Free energy of the spin-½ compass–Heisenberg model on the triangular lattice at T = 12

The infinite triangular lattice has a site at each integer (x,y). Sites that differ by (1,0) share a bond of type 1, that differ by (0,1) share a bond of type 2, and those that differ by (1,−1) share a bond of type 3. Each site has Pauli matrices X, Y, Z, and H is the sum of 5 XᵢXⱼ + YᵢYⱼ + ZᵢZⱼ over bonds of type 1, XᵢXⱼ + 5 YᵢYⱼ + ZᵢZⱼ over bonds of type 2 and XᵢXⱼ + YᵢYⱼ + 5 ZᵢZⱼ over bonds of type 3. Bound f = −T ln tr e^(−H/T) per site.

Bounds are rounded outwards (lower ones down, upper ones up). Gaps and their scale Δ come from the printed numbers, and Δ is rounded up.

Cover the lattice with copies of a tile of N sites. The product of their Gibbs states gives Nf ≤ −T ln tr e^(−H_tile/T) + ⟨cut bonds⟩ (Gibbs–Bogoliubov). For a lower bound, put bonds related by H's symmetries in one class, and divide each coupling in the tile by the share of its class that the tiles keep. H is then the mean of that tiling's symmetric images, and as f is concave in H, Nf is at least the scaled tile's free energy.

The tile 1 = (0,−1), 2 = (0,0), repeated by (1,0) and (0,2), has these levels.
even number of ↓: on ↑↑, ↓↓, [1, −4; −4, 1] gives −3, 5
odd number of ↓: on ↑↓, ↓↑, [−1, 6; 6, −1] gives −7, 5
The trace is e^(7/12) + e^(1/4) + 2e^(−5/12) ≈ 4.3945, and the cut bonds average zero, so f ≤ −8.8821. Scaling 1–2 by 6 makes the trace e^(7/2) + e^(3/2) + 2e^(−5/2) ≈ 37.7613, so f ≥ −21.7878.

The tile 1 = (0,0), 2 = (1,0), 3 = (0,1), repeated by (3,0) and (1,1), has these levels.
even number of ↓: on ↑↑↑, ↑↓↓, ↓↑↓, ↓↓↑, [7, 0, −4, 4; 0, 3, 6, 6; −4, 6, −5, 2; 4, 6, 2, −5] gives −9 (×2), 9 (×2)
odd number of ↓: on ↑↑↓, ↑↓↑, ↓↑↑, ↓↓↓, [−5, 2, 6, 4; 2, −5, 6, −4; 6, 6, 3, 0; 4, −4, 0, 7] gives −9 (×2), 9 (×2)
The trace is 4e^(3/4) + 4e^(−3/4) ≈ 10.3575, so f ≤ −9.3508. Scaling 1–2, 1–3, 2–3 by 3 makes the trace 4e^(9/4) + 4e^(−9/4) ≈ 38.3725, so f ≥ −14.5894.

The tile 1 = (0,−1), 2 = (1,−1), 3 = (−1,0), 4 = (0,0), repeated by (2,0) and (0,2), has these levels.
even number of ↓: −1 − 2√73, 1 − 8√3, 1 − 4√10, −11, 9, 1 + 4√10, 1 + 8√3, −1 + 2√73
odd number of ↓: 1 − 4√10, −11, −7, −3, 1, 9 (×2), 1 + 4√10
The trace is e^(1.51) + e^(1.07) + 2e^(0.97) + 2e^(11/12) + e^(7/12) + … ≈ 24.322, so f ≤ −9.5741. Scaling 1–2, 1–3, 1–4, 2–4, 3–4 by 12/5 makes the trace e^(3.62) + e^(2.57) + 2e^(2.33) + 2e^(11/5) + e^(7/5) + … ≈ 96.347, so f ≥ −13.7039.

These are the bounds from the most compact tiles found, with times that leave out that search.
N | bonds kept | f ≥ | f ≤ | time
2 | 1 of 6 | −21.7878 | −8.8821 | 0.01 s
3 | 3 of 9 | −14.5894 | −9.3508 | <0.01 s
4 | 5 of 12 | −13.7039 | −9.5741 | 0.01 s
5 | 7 of 15 | −13.2573 | −9.7077 | 0.01 s
6 | 9 of 18 | −13.0226 | −9.7972 | 0.02 s
7 | 12 of 21 | −12.5062 | −9.9717 | 0.03 s
8 | 14 of 24 | −12.4626 | −10.0060 | 0.05 s
9 | 16 of 27 | −12.4282 | −10.0327 | 0.1 s
10 | 19 of 30 | −12.2029 | −10.1318 | 0.5 s

Now order the sites by y, then x. Give each a shield, a few earlier sites, and let h be its bonds to earlier sites. By strong subadditivity, f is at least the mean over sites of ⟨h⟩ − T[S(site and shield) − S(shield)]. Each term alone is at least −T ln λmax(R), where R is e^(−h/T) traced over the site.
(0,0) has the earlier neighbours (−1,0), (1,−1), (0,−1), and R has eigenvalues 2.397 (×4), 2.830 (×4). Its shield then grows by (2,−1), (3,−1), (−2,0).
So −12 ln(2.830) gives f ≥ −12.49. The Markov entropy decomposition instead minimizes that mean over density matrices that agree wherever their images under H's symmetries overlap, with shields grown to k sites. Its gap to the best tiling's f ≤ −10.1318 is given relative to Δ = 2.87, the most that the best lower bound lets f lie below −T ln 2.
k | unknown averages | f ≥ | gap/Δ | time
3 | 12 | −11.2511 | 39% | 0.04 s
4 | 95 | −11.1931 | 37% | 0.1 s
5 | 454 | −11.1895 | 37% | 3 s
6 | 1570 | −11.1852 | 37% | 110 s

These are some uncertified averages in the density matrices that attain those bounds, with a dash where none of them holds the sites.
average | k = 3 | k = 4 | k = 6
⟨XX⟩ on (0,0), (1,0) | −0.318 | −0.316 | −0.315
⟨YY⟩ on (0,0), (1,0) | −0.066 | −0.055 | −0.053
⟨XX⟩ on (0,0), (2,−1) | 0.147 | 0.047 | 0.041
⟨XX⟩ on (−1,0), (2,−1) | – | −0.125 | −0.092
⟨XX⟩ on (0,−1), (2,−1) | – | 0.157 | 0.108

With translations as the only lattice symmetry, k = 4 gives −11.2240. For comparison, the high-temperature series −T ln 2 − (81/2)T⁻¹ + 15T⁻² + (6051/4)T⁻³ is no bound. It is set beside the bounds on f here.
T | k = 4 ≥ | tiles ≤ | series
48 | −34.101 | −33.796 | −34.095
24 | −18.235 | −17.649 | −18.188
12 | −11.194 | −10.131 | −10.713
6 | −8.662 | −6.954 | −3.489
3 | −8.076 | −5.727 | 42.115